Concavity in a coupling for the quantum dimer model on a graph of ten sites and 24 bonds

The bonds ⟨ij⟩ are 1–2, 1–3, 1–4, 1–5, 2–5, 2–6, 2–7, 3–5, 3–6, 3–8, 4–5, 4–7, 4–8, 4–9, 5–6, 5–7, 5–8, 5–10, 6–10, 7–9, 7–10, 8–9, 8–10, 9–10. The states are the coverings of all sites by disjoint bonds. Each way of re-pairing two dimers has amplitude −t, and adds v to the energy of the covering that allows it. Bound the lowest eigenvalue E(v) over the whole range given, and at its midpoint the ground-state mean O of dH/dv, which is the number of possible re-pairings.
  (a) t = 1; −5 ≤ v ≤ 1
  (b) t = 3; 4 ≤ v ≤ 6
  (c) t = 1; 0 ≤ v ≤ 4

Bounds are rounded outwards (lower ones down, upper ones up). Percentages come from the rounded numbers as printed.

(a) No off-diagonal element is positive, so by Perron–Frobenius some ground state is nonnegative and has every symmetry. Up to the site permutations (1 2 6 3)(4 7 10 8) and (2 3)(7 8), the amplitudes (with their weights) are ψ₁ on [1–2 3–5 4–7 6–10 8–9] (8), ψ₂ on [1–2 3–5 4–8 6–10 7–9] (8), ψ₃ on [1–2 3–6 4–5 7–9 8–10] (8), ψ₄ on [1–2 3–6 4–5 7–10 8–9] (8), ψ₅ on [1–2 3–8 4–5 6–10 7–9] (8), ψ₆ on [1–4 2–5 3–8 6–10 7–9] (4). The weight w counts the configurations that share an amplitude. H is symmetric for the squared norm Σ wψ², and ⟨H⟩ = Σ wψ(Hψ)/Σ wψ². On the amplitudes, H acts as
  (Hψ)₁ = 4vψ₁ − 2ψ₂ − ψ₃ − ψ₆
  (Hψ)₂ = −2ψ₁ + 4vψ₂ − ψ₄ − ψ₅
  (Hψ)₃ = −ψ₁ + (−1 + 6v)ψ₃ − 3ψ₄ − ψ₅
  (Hψ)₄ = −ψ₂ − 3ψ₃ + (−1 + 5v)ψ₄
  (Hψ)₅ = −ψ₂ − ψ₃ + (−1 + 4v)ψ₅ − ψ₆
  (Hψ)₆ = −2ψ₁ − 2ψ₅ + 4vψ₆

For any positive ψ, the lowest level is a weighted average of the entry-by-entry ratios Hψ/ψ, as the overlap of ψ with that nonnegative ground state shows. So the least ratio is a lower bound (Barta). Barta's bound at the two ends:
  at v = −5, ψ = (3, 2, 30, 14, 3, 1) gives Hψ = (−95, −63, −978, −456, −96, −32) and E ≥ −163/5 = −32.6
  at v = 1, ψ = (1, 1, 1, 1, 1, 1) gives Hψ = (0, 0, 0, 0, 0, 0) and E ≥ 0
A minimum of linear functions is concave, so in between E lies above the chord through these bounds: E ≥ −5.435 + 5.433v, with its left end kept and its slope rounded down.

The trial state (2, 2, 11, 8, 2, 1) gives
  E ≤ [−256 − 224 − 3432 − 2752 − 256 − 32 + (128 + 128 + 5808 + 2560 + 128 + 16)v]/(32 + 32 + 968 + 512 + 32 + 4) = (−6952 + 8768v)/1580,
so −16.301 ≤ E(−2) ≤ −15.49. The midpoint's ground state is a trial state at both ends, so E(midpoint ± s) ≤ E(midpoint) ± sO. Thus (15.49)/3 ≤ O ≤ (−15.49 + 32.6)/3, or 5.163 ≤ O ≤ 5.704. Numerically (uncertified) E(−2) ≈ −15.502 and O ≈ 5.554, so the range is 9.7% of |O|.

(b) Now
  (Hψ)₁ = 4vψ₁ − 6ψ₂ − 3ψ₃ − 3ψ₆
  (Hψ)₂ = −6ψ₁ + 4vψ₂ − 3ψ₄ − 3ψ₅
  (Hψ)₃ = −3ψ₁ + (−3 + 6v)ψ₃ − 9ψ₄ − 3ψ₅
  (Hψ)₄ = −3ψ₂ − 9ψ₃ + (−3 + 5v)ψ₄
  (Hψ)₅ = −3ψ₂ − 3ψ₃ + (−3 + 4v)ψ₅ − 3ψ₆
  (Hψ)₆ = −6ψ₁ − 6ψ₅ + 4vψ₆

Barta's bound at the two ends:
  at v = 4, ψ = (54, 54, 44, 45, 54, 56) gives Hψ = (240, 243, 195, 207, 240, 248) and E ≥ 31/7 ≥ 4.42
  at v = 6, ψ = (53, 52, 30, 31, 53, 58) gives Hψ = (696, 678, 393, 411, 693, 756) and E ≥ 378/29 ≥ 13.03
The chord gives E ≥ −12.8 + 4.305v.

The trial state (12, 12, 8, 8, 12, 13) gives
  E ≤ [−12960 − 12672 − 10752 − 8448 − 12960 − 7488 + (4608 + 4608 + 3072 + 2560 + 4608 + 2704)v]/(1152 + 1152 + 512 + 512 + 1152 + 676) = (−65280 + 22160v)/5156,
so 8.725 ≤ E(5) ≤ 8.83. The ends then give (13.03 − 8.83) ≤ O ≤ (8.83 − 4.42), or 4.200 ≤ O ≤ 4.410. Numerically E(5) ≈ 8.827 and O ≈ 4.304, so the range is 4.9% of |O|.

(c) Now
  (Hψ)₁ = 4vψ₁ − 2ψ₂ − ψ₃ − ψ₆
  (Hψ)₂ = −2ψ₁ + 4vψ₂ − ψ₄ − ψ₅
  (Hψ)₃ = −ψ₁ + (−1 + 6v)ψ₃ − 3ψ₄ − ψ₅
  (Hψ)₄ = −ψ₂ − 3ψ₃ + (−1 + 5v)ψ₄
  (Hψ)₅ = −ψ₂ − ψ₃ + (−1 + 4v)ψ₅ − ψ₆
  (Hψ)₆ = −2ψ₁ − 2ψ₅ + 4vψ₆

Barta's bound at the two ends:
  at v = 0, ψ = (20, 20, 39, 36, 20, 17) gives Hψ = (−96, −96, −187, −173, −96, −80) and E ≥ −173/36 ≥ −4.81
  at v = 4, ψ = (38, 37, 11, 11, 39, 45) gives Hψ = (478, 466, 143, 139, 492, 566) and E ≥ 566/45 ≥ 12.57
The chord gives E ≥ −4.81 + 4.345v.

The trial state (9, 9, 5, 5, 9, 10) gives
  E ≤ [−2376 − 2304 − 1520 − 1160 − 2376 − 1440 + (2592 + 2592 + 1200 + 1000 + 2592 + 1600)v]/(648 + 648 + 200 + 200 + 648 + 400) = (−11176 + 11576v)/2744,
so 3.880 ≤ E(2) ≤ 4.37. The ends then give (12.57 − 4.37)/2 ≤ O ≤ (4.37 + 4.81)/2, or 4.100 ≤ O ≤ 4.590. Numerically E(2) ≈ 4.364 and O ≈ 4.228, so the range is 12% of |O|.